Closed-form bounds for an acyclic C₁₄H₁₆ non-Kekulé diradical in the Hubbard model

The molecule is C₁₄H₁₆, with the SMILES [CH2]C=C(C=CC=C)C=CC([CH2])=CC=C. Its 14 carbons, numbered in that order, have one π orbital each, and the 13 bonds are 1–2–…–7, 8–9–10–11, 12–13–14, 3–8 and 10–12. The Hamiltonian is H = −t Σ hᵢⱼ + U Σ nᵢ↑nᵢ↓, where hᵢⱼ = Σσ (c†ᵢσ cⱼσ + h.c.) hops along a bond. Here t = 1 and U = 6, so energies are in units of t.

We bracket E₀, the lowest energy of this finite lattice model with 14 π electrons, from the bond graph and its spectrum. Working figures are rounded, while bounds come from interval arithmetic.

Bounds are rounded outwards (lower ones down, upper ones up), and working figures to the nearest. Gaps and percentages come from the printed bounds, and a percentage after “at least” is rounded down.

The graph is bipartite, with the eight atoms 1, 3, 5, 7, 9, 11, 12 and 14 on one sublattice and six on the other, so by Lieb's theorem the ground state has spin 1. Its adjacency matrix A has two zero eigenvalues, and the others are ±x, where y = x² solves y⁶ − 13y⁵ + 64y⁴ − 150y³ + 173y² − 91y + 17 = 0. So x = 2.1186, 1.8830, 1.5104, 1.2421, 0.8486 and 0.6491. Dropping the repulsion gives E₀ ≥ −2Σx ≥ −16.504.

At half filling the repulsion equals 3Σ(nᵢ − 1)². Give each atom all of its repulsion and half of each hop. Its d neighbours act as one orbital with hopping √d/2, so that star's lowest energy is 1.5 − √(2.25 + d). With four of degree 1, eight of degree 2 and two of degree 3, E₀ ≥ −4×0.3028 − 8×0.5616 − 2×0.7913 = −7.2866.

Langer and Mattis's bound splits H − 21 by spin, into two copies of Tσ + 1.5Σsᵢ(nᵢσ − ½), where Tσ is one spin's hopping and sᵢ = 2nᵢ,−σ − 1 = ±1 is conserved. With s the diagonal matrix of those signs, each is at least −½tr√(A² + 2.25 − 1.5(As + sA)). Changing sign on one sublattice reverses only the last term, so by concavity it can be dropped:
E₀ ≥ 21 − tr√(A² + 2.25) ≈ 21 − 2(2.5959 + 2.4074 + 2.1287 + 1.9475 + 1.7234 + 1.6344) − 2×1.5 = −6.8746, and the certified bound is E₀ ≥ −6.875.

For upper bounds, let the two spins fill the negative levels of −A with opposite staggered potentials ±Δ. At Δ = 2.7, with ω = √(x² + Δ²), each eigenvalue ±x contributes −x²/ω to the hopping energy and Δ/ω to the total staggered moment.

x | eigenvalues | ω | x²/ω | Δ/ω
2.1186 | 2 | 3.4320 | 1.3078 | 0.7867
1.8830 | 2 | 3.2918 | 1.0771 | 0.8202
1.5104 | 2 | 3.0938 | 0.7374 | 0.8727
1.2421 | 2 | 2.9720 | 0.5191 | 0.9085
0.8486 | 2 | 2.8302 | 0.2544 | 0.9540
0.6491 | 2 | 2.7769 | 0.1517 | 0.9723
0.0000 | 2 | 2.7000 | 0.0000 | 1.0000

The hopping energy is −8.0950, and the moment per atom is m = 0.90206. Each atom's double occupancy is (1 − mᵢ²)/4, and uneven moments only lower the total, so this spin-density wave's repulsion is at most 21(1 − m²) ≈ 3.9120, and E₀ ≤ −4.183. A self-consistent unrestricted determinant reaches −4.204, with |n↑ − n↓| = 0.95 (11), 0.94 (1, 7, 14), 0.89 (2, 4, 5, 6, 8, 9, 12, 13) and 0.84 (3, 10) on the atoms in brackets.

A product of singlets puts the two-electron ground state on 2–3, 4–5, 6–7, 8–9, 10–12 and 13–14 (3 − √13 = −0.6056 each), and leaves one electron on each of atoms 1 and 11. The other seven bonds average to zero, so E₀ ≤ −3.633.

With the unrestricted determinant, −6.875 ≤ E₀ ≤ −4.204, a gap of 64% of that state's binding energy from separate atoms. A matrix-product state of bond dimension 200 reaches −5.485, so at least 47% of that gap is on the upper side. The ground state is also a trial state at any other U′, with energy E₀ + (U′ − 6)D, where D = Σ⟨nᵢ↑nᵢ↓⟩. Langer and Mattis's bound is −10.073 at U′ = 3 and −3.744 at U′ = 13, so (−3.744 + 5.485)/7 ≤ D ≤ (−5.485 + 10.073)/3. The mean double occupancy D/14 therefore lies between 0.017 and 0.110.